A one-dimensional mixture of two Bose gases and one Fermi gas with contact repulsion

Spinless particles fill an infinite line, with ħ = 1, total density 1 and pair potentials λc δ(x − x′). We bound the ground-state energy per particle, E, at λ = 0.05, 0.1, 0.5 and 5.

Species | Density | Mass | c with A | c with B | c with C
A (boson) | 0.5 | 1 | 4 | 4 | 1
B (boson) | 0.4 | 1 | 4 | 4 | 1
C (fermion) | 0.1 | 1 | 1 | 1 | –

Bounds on E and e(γ) are rounded outwards (lower ones down, upper ones up). Gaps come from the printed numbers.

A Lieb–Liniger gas of density n, inverse mass μ and coupling g has the energy density μn³e(γ)/2, with γ = g/(μn). Here e rises from γ at weak coupling to π²/3, and is enclosed from its integral equation, at the unrounded γ. The lowest state of any symmetry is bosonic, so this is a lower bound for any set of species that share μ and g. Split H into such pieces, where the μ's of those that hold a species add to at most its 1/mass, and the g's of those that hold a pair to at most its λc. The pieces' energies add to a lower bound. Like fermions never meet, so their coupling counts as ∞.

λ | Piece | n | μ | g | γ | e(γ) ≥ | Energy
0.05 | ABC | 1 | 0.25 | 0.05 | 0.200 | 0.164621 | 0.0205776
0.05 | AB | 0.9 | 0.746 | 0.15 | 0.223 | 0.181816 | 0.0494389
0.05 | C | 0.1 | 0.75 | ∞ | ∞ | 3.28986 | 0.0012337
So E ≥ 0.07125.
0.1 | ABC | 1 | 0.26 | 0.1 | 0.385 | 0.29289 | 0.038076
0.1 | AB | 0.9 | 0.74 | 0.3 | 0.450 | 0.33516 | 0.090403
0.1 | C | 0.1 | 0.74 | ∞ | ∞ | 3.2898 | 0.001217
So E ≥ 0.12969.
0.5 | ABC | 1 | 0.28 | 0.5 | 1.79 | 0.97338 | 0.13627
0.5 | AB | 0.9 | 0.717 | 1.5 | 2.32 | 1.1577 | 0.30256
0.5 | C | 0.1 | 0.72 | ∞ | ∞ | 3.2898 | 0.00118
So E ≥ 0.4400.
5 | ABC | 1 | 0.39 | 5 | 12.8 | 2.477 | 0.4830
5 | AB | 0.9 | 0.607 | 15 | 27.5 | 2.860 | 0.6328
5 | C | 0.1 | 0.61 | ∞ | ∞ | 3.289 | 0.0010
So E ≥ 1.116.

From above, a group of species shares one Lieb–Liniger wavefunction, with μ averaged over its particles and g over its pairs. Groups that overlap are independent, and add the mean field λc n n′ for each two of their species. Separate domains divide the line; n is then the density inside one, and its energy is weighted by its share.

λ | Group | Domain (share) | n | μ | g | γ | e(γ) ≤ | Energy
0.05 | AB | 1 (1) | 0.9 | 1 | 0.2 | 0.222 | 0.18096 | 0.065960
0.05 | C | 1 (1) | 0.1 | 1 | ∞ | ∞ | 3.2899 | 0.001645
Mean field adds 0.004500, so E ≤ 0.07211.
0.1 | AB | 1 (1) | 0.9 | 1 | 0.4 | 0.444 | 0.3314 | 0.120795
0.1 | C | 1 (1) | 0.1 | 1 | ∞ | ∞ | 3.290 | 0.001645
Mean field adds 0.009000, so E ≤ 0.13144.
0.5 | AB | 1 (1) | 0.9 | 1 | 2 | 2.22 | 1.125 | 0.41006
0.5 | C | 1 (1) | 0.1 | 1 | ∞ | ∞ | 3.290 | 0.00165
Mean field adds 0.04500, so E ≤ 0.4568.
5 | AB | 1 (0.89) | 90/89 | 1 | 20 | 19.8 | 2.719 | 1.2512
5 | C | 2 (0.11) | 10/11 | 1 | ∞ | ∞ | 3.290 | 0.1360
So E ≤ 1.388.

Method | λ = 0.05 | λ = 0.1 | λ = 0.5 | λ = 5
E ≥, pieces of one species (0.02 s per λ) | 0.03228 | 0.05566 | 0.1572 | 0.285
E ≥, pieces of up to two species (0.04 s) | 0.06760 | 0.12243 | 0.4116 | 1.012
E ≥, pieces of up to three species (0.05 s) | 0.07125 | 0.12969 | 0.4400 | 1.116
E ≤, all independent | 0.07679 | 0.14468 | 0.6023 | 4.736
E ≤, one group | 1.64494 | 1.64494 | 1.6450 | 1.645
E ≤, all apart | 0.11556 | 0.19379 | 0.5825 | 1.388
E ≤, best grouping | 0.07211 | 0.13144 | 0.4568 | 1.388
best gap/upper bound | 1.2% | 1.3% | 3.7% | 20%